H₄³⁺ as a trapezoid: a lower bound from the local energy of a combination of Slater functions

An electron moves around these fixed nuclei, with positions (x, y, z) in bohr:
  1: charge 1 at (−0.44, 0.5, 0)
  2: charge 1 at (−0.44, −0.5, 0)
  3: charge 1 at (0.43, 1, 0)
  4: charge 1 at (0.43, −1, 0)
E is the ground-state energy. In atomic units, without the constant repulsion between the nuclei, H = −∇²/2 + V, where V is the sum over the nuclei of −(charge)/(distance from the nucleus). Write Δ for ∇².
A variational calculation with many Gaussians gives E ≈ −3.0414 (computed). The task is to prove a lower bound without a basis set.

Terms that are alike share a coefficient, and are written as sums:
  Σ is over all the nuclei
  Σ_B is over nuclei 3 and 4
  Σ_K is over the pair (1, 2), 1.0 apart
  Σ_L is over the pairs (1, 3) and (2, 4), 1.0 apart
  Σ_M is over the pair (3, 4), 2.0 apart
Inside a sum, a is the electron's distance from the first nucleus and b from the second. So |∇a| = 1 and Δa = 2/a, and c = ∇a·∇b is the cosine of the angle between the directions to the two nuclei. Also r² = x² + y² + z².

For a positive function P, which may have cusps but no kink across a surface, the local energy of φ = P is
  W = Hφ/φ = V − ΔP/(2P).
For any state ψ, integration by parts gives ⟨ψ|H − W|ψ⟩ = ∫|∇ψ − ψ∇φ/φ|²/2 ≥ 0, so E ≥ inf W (Barta's inequality). If P is a linear combination of fixed functions, W ≥ a given bound is one linear constraint on the coefficients for each point, so the best bound comes from linear programs, and needs no integrals. Only a few constraints are active. Adding a multiple of f to P changes W at the rate ((V − W)f − Δf/2)/P. The sum of these rates, weighted by the active constraints' Lagrange multipliers, is the rate at which the best bound starts to change, so it gives the coefficient's sign. The exception is an f that outgrows P far away, as a negative coefficient would then make P negative. Limits are for ε → 0⁺. Where W diverges, the constraint is that its leading coefficient is not negative, and the rates are those of that coefficient. The rates use the printed coefficients. Multipliers and optimized values are only computed. The multipliers add up to 1, apart from those where W diverges, and negligible ones are left out. “Proved” means that P > 0 and W ≥ the bound were verified for all configurations by interval arithmetic on boxes, with 1/r as a coordinate far away, and with each pole bounded through its coefficient. Proved bounds are rounded down, and the gaps and their percentages come from the bounds and E as printed.

Far away, W tends to −k²/2 if P falls off as exp(−kr), so the bound can only approach E if k ≤ √(−2E) ≈ 2.47. Start with equal orbitals on all the nuclei, P = Σ(exp(−2.1a)). At a nucleus, W has a pole with coefficient 2.1/P minus the charge. For one nucleus of each kind:
  nucleus 1: P ≈ 1.270, coefficient 0.654
  nucleus 3: P ≈ 1.163, coefficient 0.806
No pole is negative, and E ≥ −4.27 is proved, which leaves a gap of 1.2 to the computed E. W is lowest at (0.1, 0, 0), 0.74 from nuclei 1 and 2, which is constraint (1).

Each new term comes from a scan of simple ones, with exponents and constants sized from the variational calculation. Every candidate in turn is added, with all the coefficients roughly optimized, and is set aside if that fails or makes them very large. One of the rest is picked by how close its bound comes to the computed E, with a penalty for a long formula. The other candidates shown are sampled afterwards, favouring those that gain, but leaving out any that beat it or nearly tie. Pairs of the candidates shown are tried too, though some may be skipped. A pair is kept only if it looks clearly better than those tried that include the term picked and have no tiny coefficient. The search also tries dropping a term that it added earlier. These tries are reported only when they are adopted.

Round 1. About 90 candidates are tried for a term βf, including these:
  f = exp(−3√(2 + r²)), Δf = (9r²/(2 + r²) + 3r²/((2 + r²)√(2 + r²)) − 9/√(2 + r²)) exp(−3√(2 + r²)).
  f = Σ_M((a − b)² exp(−1.05a − 1.05b)), Δf = Σ_M((4(a − b)/a − 2.1(a − b)²/a − 4(a − b)/b − 2.1(a − b)²/b + 4(1 − c) + 2.205(1 + c)(a − b)²) exp(−1.05a − 1.05b)).
  f = Σ_K((a − b)² exp(−1.05a − 1.05b)), Δf = Σ_K((4(a − b)/a − 2.1(a − b)²/a − 4(a − b)/b − 2.1(a − b)²/b + 4(1 − c) + 2.205(1 + c)(a − b)²) exp(−1.05a − 1.05b)).
  f = Σ_L(exp(−1.05a − 1.05b)/(a + b)), Δf = Σ_L((−2.1/(a(a + b)) − 2.1/(b(a + b)) + 2.205(1 + c)/(a + b) − 2/(a(a + b)²) − 2/(b(a + b)²) + 4.2(1 + c)/(a + b)² + 4(1 + c)/(a + b)³) exp(−1.05a − 1.05b)).
  f = Σ_M(exp(−0.42a − 1.68b) + exp(−1.68a − 0.42b)), Δf = Σ_M((−0.84/a − 3.36/b + 0.1764(17 + 8c)) exp(−0.42a − 1.68b) + (−3.36/a − 0.84/b + 0.1764(17 + 8c)) exp(−1.68a − 0.42b)).
With all the coefficients optimized again:
  f | rate at (1) | best β | bound
  exp(−3√(2 + r²)) | 0.061 | 39 | −3.63
  Σ_M((a − b)² exp(−1.05a − 1.05b)) | −0.61 | −0.80 | −3.90
  Σ_K((a − b)² exp(−1.05a − 1.05b)) | −0.61 | −0.69 | −3.95
  Σ_L(exp(−1.05a − 1.05b)/(a + b)) | −0.20 | −0.18 | −4.22
  Σ_M(exp(−0.42a − 1.68b) + exp(−1.68a − 0.42b)) | 0.24 | 0.49 | −4.22
Keep exp(−3√(2 + r²)), so that P = Σ(exp(−2.1a)) + β exp(−3√(2 + r²)).
With β = 40, E ≥ −3.64 is proved, which leaves a gap of 0.60.
At the optimum, the active constraint is:
  (1) (−0.02, 0.73, 0), 0.48 from nucleus 1: multiplier 1

Round 2. About 90 candidates are tried for a term γf, including these:
  f = Σ_L((a − b)² exp(−1.05a − 1.05b)), Δf = Σ_L((4(a − b)/a − 2.1(a − b)²/a − 4(a − b)/b − 2.1(a − b)²/b + 4(1 − c) + 2.205(1 + c)(a − b)²) exp(−1.05a − 1.05b)).
  f = Σ_M((a² − b²) exp(−3a) + (b² − a²) exp(−3b)), Δf = Σ_M((−18a + 6b²/a + 9a² − 9b² + 12bc) exp(−3a) + (6a²/b − 18b − 9a² + 12ac + 9b²) exp(−3b)).
  f = Σ_K(exp(−1.5a − 1.5b)), Δf = Σ_K((−3/a − 3/b + 4.5 + 4.5c) exp(−1.5a − 1.5b)).
  f = Σ_L(b exp(−2.1a)), Δf = Σ_L((2/b − 4.2b/a + 4.41b − 4.2c) exp(−2.1a)). It outgrows P far away, so on its own it needs γ ≥ 0.
  f = Σ_L(exp(−2.1a)/(1 + b)), Δf = Σ_L((−4.2/(a(1 + b)) + 4.41/(1 + b) − 2/(b(1 + b)²) + 4.2c/(1 + b)² + 2/(1 + b)³) exp(−2.1a)).
  f = Σ_K(exp(−3a − 3b)), Δf = Σ_K((−6/a − 6/b + 18 + 18c) exp(−3a − 3b)).
  f = Σ_L(exp(−2.1b)/(1 + a)), Δf = Σ_L((−4.2/(b(1 + a)) + 4.41/(1 + a) − 2/(a(1 + a)²) + 4.2c/(1 + a)² + 2/(1 + a)³) exp(−2.1b)).
With all the coefficients optimized again:
  f | rate at (1) | best γ | bound
  Σ_L((a − b)² exp(−1.05a − 1.05b)) | −1.3 | −0.077 | −3.54
  Σ_M((a² − b²) exp(−3a) + (b² − a²) exp(−3b)) | 1.4 | 0.087 | −3.53
  Σ_K(exp(−1.5a − 1.5b)) | −0.081 | −0.15 | −3.62
  Σ_L(b exp(−2.1a)) | −1.4 | no gain (meaning under about 1% of what is left to gain)
  Σ_L(exp(−2.1a)/(1 + b)) | 0.51 | 0.57 | −3.51
  Σ_K(exp(−3a − 3b)) | −0.038 | −0.27 | −3.63
  Σ_L(exp(−2.1b)/(1 + a)) | 0.47 | 0.21 | −3.55
Some of their pairs, including the one that looked best, as γf + δg:
  f | g | best γ, δ | bound
  Σ_K(exp(−1.5a − 1.5b)) | Σ_L(exp(−2.1a)/(1 + b)) | 0.66, 1.6 | −3.35
  Σ_L((a − b)² exp(−1.05a − 1.05b)) | Σ_K(exp(−1.5a − 1.5b)) | −0.41, 0.83 | −3.25
  Σ_K(exp(−1.5a − 1.5b)) | Σ_K(exp(−3a − 3b)) | −0.59, 0.76 | −3.62
  Σ_L(b exp(−2.1a)) | Σ_L(exp(−2.1b)/(1 + a)) | 0.014, 0.27 | −3.55
Keep Σ_L((a − b)² exp(−1.05a − 1.05b)) and Σ_K(exp(−1.5a − 1.5b)), so that P = Σ(exp(−2.1a)) + β exp(−3√(2 + r²)) + γ Σ_L((a − b)² exp(−1.05a − 1.05b)) + δ Σ_K(exp(−1.5a − 1.5b)).
With δ = 0.8, γ = −0.4 and β = 30, E ≥ −3.26 is proved, which leaves a gap of 0.22.
At the optimum, the active constraints are:
  (1) (−1.4, 0, 0), 1.1 from nuclei 1 and 2: multiplier 0.7
  (2) (−0.12, 0.43, 0), 0.33 from nucleus 1: multiplier 0.3

Round 3. So far k = 2.1. Try other values in P = Σ(exp(−ka)) + β exp(−3√(2 + r²)) + γ Σ_L((a − b)² exp(−0.5ka − 0.5kb)) + δ Σ_K(exp(−1.5a − 1.5b)), optimizing the coefficients for each:
  k = 1.7: −3.407
  k = 1.9: −3.244
  k = 2.1: −3.254
  k = 2.3: −3.421
  k = 2.4: −3.550
Keep k = 1.9, so that P = Σ(exp(−1.9a)) + β exp(−3√(2 + r²)) + γ Σ_L((a − b)² exp(−0.95a − 0.95b)) + δ Σ_K(exp(−1.5a − 1.5b)).
With δ = 1.7, γ = −0.54 and β = 20, E ≥ −3.25 is proved, which leaves a gap of 0.21.
At the optimum, the active constraints are:
  (1) (−0.36, 0.53, 0.41), 0.42 from nucleus 1: multiplier 0.92
  (2) (0.44, 0.57, 0), 0.43 from nucleus 3: multiplier 0.08

Round 4. About 90 candidates are tried for a term ηf, including these:
  f = Σ_K(exp(−0.95a − 0.95b)/(a + b)), Δf = Σ_K((−1.9/(a(a + b)) − 1.9/(b(a + b)) + 1.805(1 + c)/(a + b) − 2/(a(a + b)²) − 2/(b(a + b)²) + 3.8(1 + c)/(a + b)² + 4(1 + c)/(a + b)³) exp(−0.95a − 0.95b)).
  f = Σ_B(a² exp(−3a)), Δf = Σ_B((6 − 18a + 9a²) exp(−3a)).
  f = Σ_M((a + b) exp(−0.95a − 0.95b)), Δf = Σ_M((2/a − 1.9(a + b)/a + 2/b − 1.9(a + b)/b − 3.8(1 + c) + 1.805(1 + c)(a + b)) exp(−0.95a − 0.95b)). It outgrows P far away, so η ≥ 0.
  f = Σ_B(exp(−1.9a)/(1 + a)), Δf = Σ_B((−3.8/(a(1 + a)) + 3.61/(1 + a) − 2/(a(1 + a)²) + 3.8/(1 + a)² + 2/(1 + a)³) exp(−1.9a)).
With all the coefficients optimized again:
  f | rates at (1), (2) | weighted sum | best η | bound
  Σ_K(exp(−0.95a − 0.95b)/(a + b)) | −0.097, −0.14 | −0.10 | −0.40 | −3.211
  Σ_B(a² exp(−3a)) | −0.036, −0.11 | −0.042 | −0.61 | −3.224
  Σ_M((a + b) exp(−0.95a − 0.95b)) | −0.18, −0.076 | −0.17 | no gain
  Σ_B(exp(−1.9a)/(1 + a)) | −0.20, 0.22 | −0.17 | −0.047 | −3.239
Keep Σ_K(exp(−0.95a − 0.95b)/(a + b)), so that P = Σ(exp(−1.9a)) + β exp(−3√(2 + r²)) + γ Σ_L((a − b)² exp(−0.95a − 0.95b)) + δ Σ_K(exp(−1.5a − 1.5b)) + η Σ_K(exp(−0.95a − 0.95b)/(a + b)).
With η = −0.4, δ = 2.1, γ = −0.6 and β = 18, E ≥ −3.212 is proved, which leaves a gap of 0.17.
At the optimum, the active constraints are:
  (1) (0.51, 0.57, 0), 0.44 from nucleus 3: multiplier 0.62
  (2) (−0.46, 0.47, 0.47), 0.47 from nucleus 1: multiplier 0.25
  (3) (−0.25, 0.32, 0), 0.26 from nucleus 1: multiplier 0.13

Round 5. About 90 candidates are tried for a term ζf, including these:
  f = y² exp(−3√(1 + r²)), Δf = (2 + 9r²y²/(1 + r²) + 3r²y²/((1 + r²)√(1 + r²)) − 21y²/√(1 + r²)) exp(−3√(1 + r²)).
  f = Σ_B(a² exp(−3a)).
  f = Σ_M((a² − b²) exp(−3a) + (b² − a²) exp(−3b)).
  f = Σ_L(exp(−1.52a − 0.38b)), Δf = Σ_L((−3.04/a − 0.76/b + 0.1444(17 + 8c)) exp(−1.52a − 0.38b)).
  f = Σ_M(ab exp(−1.5a − 1.5b)), Δf = Σ_M((2a/b + 2b/a − 6a − 6b + 2c + 4.5ab − 3ac − 3bc + 4.5abc) exp(−1.5a − 1.5b)).
  f = Σ_K(b² exp(−1.9a) + a² exp(−1.9b)), Δf = Σ_K((6 − 3.8b²/a + 3.61b² − 7.6bc) exp(−1.9a) + (6 − 3.8a²/b + 3.61a² − 7.6ac) exp(−1.9b)). It outgrows P far away, so ζ ≥ 0.
  f = Σ_K(exp(−3a − 3b)).
With all the coefficients optimized again:
  f | rates at (1), (2), (3) | weighted sum | best ζ | bound
  y² exp(−3√(1 + r²)) | 0.015, 0.00062, −0.013 | 0.0078 | no gain
  Σ_B(a² exp(−3a)) | −0.10, −0.037, −0.13 | −0.088 | −0.52 | −3.184
  Σ_M((a² − b²) exp(−3a) + (b² − a²) exp(−3b)) | 3.1, 0.44, 0.61 | 2.1 | 0.023 | −3.179
  Σ_L(exp(−1.52a − 0.38b)) | −0.20, 0.12, 0.14 | −0.076 | −0.068 | −3.208
  Σ_M(ab exp(−1.5a − 1.5b)) | −0.049, −0.010, −0.053 | −0.040 | −0.83 | −3.186
  Σ_K(b² exp(−1.9a) + a² exp(−1.9b)) | −0.49, −0.54, −1.9 | −0.69 | no gain
  Σ_K(exp(−3a − 3b)) | −0.0107, −0.0488, 0.184 | 0.0051 | no gain
Keep Σ_M((a² − b²) exp(−3a) + (b² − a²) exp(−3b)), so that P = Σ(exp(−1.9a)) + β exp(−3√(2 + r²)) + γ Σ_L((a − b)² exp(−0.95a − 0.95b)) + δ Σ_K(exp(−1.5a − 1.5b)) + η Σ_K(exp(−0.95a − 0.95b)/(a + b)) + ζ Σ_M((a² − b²) exp(−3a) + (b² − a²) exp(−3b)).
With ζ = 0.023, η = −0.56, δ = 2.5, γ = −0.505 and β = 20, E ≥ −3.184 is proved, which leaves a gap of 0.14.

So far, P = Σ(exp(−1.9a)) + 20 exp(−3√(2 + r²)) − 0.505 Σ_L((a − b)² exp(−0.95a − 0.95b)) + 2.5 Σ_K(exp(−1.5a − 1.5b)) − 0.56 Σ_K(exp(−0.95a − 0.95b)/(a + b)) + 0.023 Σ_M((a² − b²) exp(−3a) + (b² − a²) exp(−3b))
gives E ≥ −3.184. The gap is 4.7% of the binding energy, −E.

The search went further. Those steps are left out, as each gained little or was not proved, but they did lead to a better bound. The best one proved is E ≥ −3.135, which leaves a gap of 0.094, and comes from
  P = Σ(exp(−1.9a)) + 25 exp(−3√(2 + r²)) − 0.43 Σ_L((a − b)² exp(−0.95a − 0.95b)) + 2.06 Σ_K(exp(−1.5a − 1.5b)) − 0.46 Σ_K(exp(−0.95a − 0.95b)/(a + b)) − 0.008 Σ_M((a² − b²) exp(−3a) + (b² − a²) exp(−3b)) − 0.28 Σ_B(a² exp(−3a)) + 0.14 Σ_M((a − b) exp(−1.9a) + (b − a) exp(−1.9b)) − Σ_M(ab exp(−1.5a − 1.5b)).